Ground-state bootstrap of a soft mode with three components

On the whole of ℝ³, with ħ = 1, H = ½(p_x² + p_y² + p_z²) + V and
  V = −0.5(x² + y² + z²) + 0.1(x² + y² + z²)² + 3(x + y + z).
Bound the ground energy E₀ on both sides.

Bounds, including derived ones, are rounded outwards (lower ones down, upper ones up). Widths and growth factors come from the printed numbers, and keep two significant digits.

Expanded, V = 0.1x⁴ + 0.2x²y² + 0.2x²z² + 0.1y⁴ + 0.2y²z² + 0.1z⁴ − 0.5x² − 0.5y² − 0.5z² + 3x + 3y + 3z. The ground state is invariant under (y, z) → (z, y) and (x, y) → (y, x). The partial derivatives of V are
  V_x = 0.4x³ + 0.4xy² + 0.4xz² − x + 3
  V_y = 0.4x²y + 0.4y³ + 0.4yz² − y + 3
  V_z = 0.4x²z + 0.4y²z + 0.4z³ − z + 3
Stationarity, ⟨[H, O]⟩ = 0, gives
  O = xp_x: ⟨p_x²⟩ = 0.4⟨x⁴⟩ + 0.4⟨x²y²⟩ + 0.4⟨x²z²⟩ − ⟨x²⟩ + 3⟨x⟩
  O = p_x: 0.4⟨x³⟩ + 0.4⟨xy²⟩ + 0.4⟨xz²⟩ − ⟨x⟩ + 3 = 0
So E₀ = ⟨ε⟩, with ε = 0.3x⁴ + 0.6x²y² + 0.6x²z² + 0.3y⁴ + 0.6y²z² + 0.3z⁴ − x² − y² − z² + 4.5x + 4.5y + 4.5z.

Every state has ⟨O†O⟩ ≥ 0, and the ground state also has ⟨O†[H, O]⟩ ≥ 0, as O cannot lower its energy. For O = ∂_x + W, with a polynomial W, these are ⟨P⟩ ≥ 0 and ⟨N⟩ ≥ 0, where
  P = xV_x + W² − W_x, N = ½V_xx − 2WV_x + 0.5|∇W|², and likewise in the other variables.

From above:
  O = ∂_x + 1.9x + 0.28y + 0.28z − 0.03xy − 0.03xz + 0.03y² + 0.03z²: N₁ = 0.024x⁴y + 0.024x⁴z − 0.024x³y² − 0.024x³z² + 0.024x²y³ + 0.024x²y²z + 0.024x²yz² + 0.024x²z³ − 0.024xy⁴ − 0.048xy²z² − 0.024xz⁴ − 1.52x⁴ − 0.224x³y − 0.224x³z − 1.52x²y² − 1.52x²z² − 0.224xy³ − 0.224xy²z − 0.224xyz² − 0.224xz³ − 0.06x²y − 0.06x²z + 0.06xy² + 0.06xz² + 4.4009x² + 0.7382xy + 0.7382xz + 0.02225y² + 0.0009yz + 0.02225z² − 11.4168x − 1.7202y − 1.7202z + 1.3834
  O = ∂_y + 0.28x + 1.9y + 0.28z + 0.03x² − 0.03xy − 0.03yz + 0.03z²: N₂ = −0.024x⁴y + 0.024x³y² − 0.024x²y³ + 0.024x²y²z − 0.048x²yz² + 0.024xy⁴ + 0.024xy²z² + 0.024y⁴z − 0.024y³z² + 0.024y²z³ − 0.024yz⁴ − 0.224x³y − 1.52x²y² − 0.224x²yz − 0.224xy³ − 0.224xyz² − 1.52y⁴ − 0.224y³z − 1.52y²z² − 0.224yz³ + 0.06x²y − 0.06xy² − 0.06y²z + 0.06yz² + 0.02225x² + 0.7382xy + 0.0009xz + 4.4009y² + 0.7382yz + 0.02225z² − 1.7202x − 11.4168y − 1.7202z + 1.3834
  O = ∂_z + 0.28x + 0.28y + 1.9z + 0.03x² − 0.03xz + 0.03y² − 0.03yz: N₃ = −0.024x⁴z + 0.024x³z² − 0.048x²y²z + 0.024x²yz² − 0.024x²z³ + 0.024xy²z² + 0.024xz⁴ − 0.024y⁴z + 0.024y³z² − 0.024y²z³ + 0.024yz⁴ − 0.224x³z − 0.224x²yz − 1.52x²z² − 0.224xy²z − 0.224xz³ − 0.224y³z − 1.52y²z² − 0.224yz³ − 1.52z⁴ + 0.06x²z − 0.06xz² + 0.06y²z − 0.06yz² + 0.02225x² + 0.0009xy + 0.7382xz + 0.02225y² + 0.7382yz + 4.4009z² − 1.7202x − 1.7202y − 11.4168z + 1.3834
  −ε − 0.29N₁ − 0.29N₂ − 0.29N₃ + 1.4V_x + 1.4V_y + 1.4V_z = 0.1408x⁴ + 0.12992x³y + 0.12992x³z + 0.2816x²y² + 0.12992x²yz + 0.2816x²z² + 0.12992xy³ + 0.12992xy²z + 0.12992xyz² + 0.12992xz³ + 0.1408y⁴ + 0.12992y³z + 0.2816y²z² + 0.12992yz³ + 0.1408z⁴ + 0.56x³ + 0.56x²y + 0.56x²z + 0.56xy² + 0.56xz² + 0.56y³ + 0.56y²z + 0.56yz² + 0.56z³ − 0.289166x² − 0.428417xy − 0.428417xz − 0.289166y² − 0.428417yz − 0.289166z² − 1.591412x − 1.591412y − 1.591412z + 11.396442
This is 8.78 plus a sum of squares, whose exact Gram matrix has size 10.
Hence E₀ ≤ −8.78.

Give weight 1 to x, y and z and weight 2 to each momentum. Both conditions, for all O up to a total weight, and stationarity, for products of two such O, form a semidefinite program in the moments. Its least and greatest ⟨H⟩ bound E₀, and its duals are checked exactly. The width between the bounds is relative to the zero-point energy, E₀ − min V ≈ 2.78.

constraints | free moments | lower | upper | width | seconds
⟨V⟩ with position moments only | 10 | −12.3603 | none | — | 0.02
weight 2, without ⟨O†[H, O]⟩ ≥ 0 | 9 | −9.619 | none | — | 0.04
weight 2 (13 operators) | 12 | −9.619 | −9.47 | 0.054 | 0.08
weight 3 (32 operators) | 31 | −9.58369 | −9.58308 | 2.2×10⁻⁴ | 0.3
weight 4 (71 operators) | 58 | −9.58351494 | −9.58351446 | 1.7×10⁻⁷ | 2

Trial states give E₀ ≤ −9.44 (Hartree product) and E₀ ≤ −9.58351472 (24 oscillator states a variable). The bootstrap's upper bound passes the first at weight 2.

With constraints left out at weight 3, each bound's distance from the opposite end of the best interval, [−9.58351494, −9.58351472], grows by the factor in brackets:

restriction | lower | upper
momenta appear in no product | −9.5849 (×7.9) | −9.505 (×180)
no O above weight 2 mixes variables | −9.5887 (×30) | −9.570 (×31)
no O above weight 2 mixes three variables | −9.58373 (×1.2) | −9.58299 (×1.2)
⟨O†[H, O]⟩ ≥ 0 only to weight 2, stationarity kept | −9.619 (×200) | −9.47 (×260)
⟨O†O⟩ only to weight 2 | −9.5901 (×38) | −9.572 (×26)

The same constraints bound other means. The further columns are uncertified.

mean of | certified at weight 3 | a loose optimum at weight 2, without ⟨O†[H, O]⟩ ≥ 0 | Hartree product state
x | [−1.45873, −1.45865] | −1.46 | −1.45
x² | [2.42404, 2.42416] | 2.42 | 2.38
xy | [2.07610, 2.07626] | 2.06 | 2.12
x⁴ | [8.4513, 8.4573] | 8.53 | 7.92
p_x² | [0.92466, 0.92497] | 0.90 | 0.96

The covariance of x and y is in [−0.05180, −0.05139], so they are anticorrelated. The variance of x is at least 0.296, so the dipole sum rule makes its polarizability at least 4 × 0.296² ≥ 0.350. The harmonic approximation min V + ½Σω, with min V ≈ −12.36024 and ω ≈ 1.3865, 1.3865, 2.7870, gives −9.58024, which is provably too high.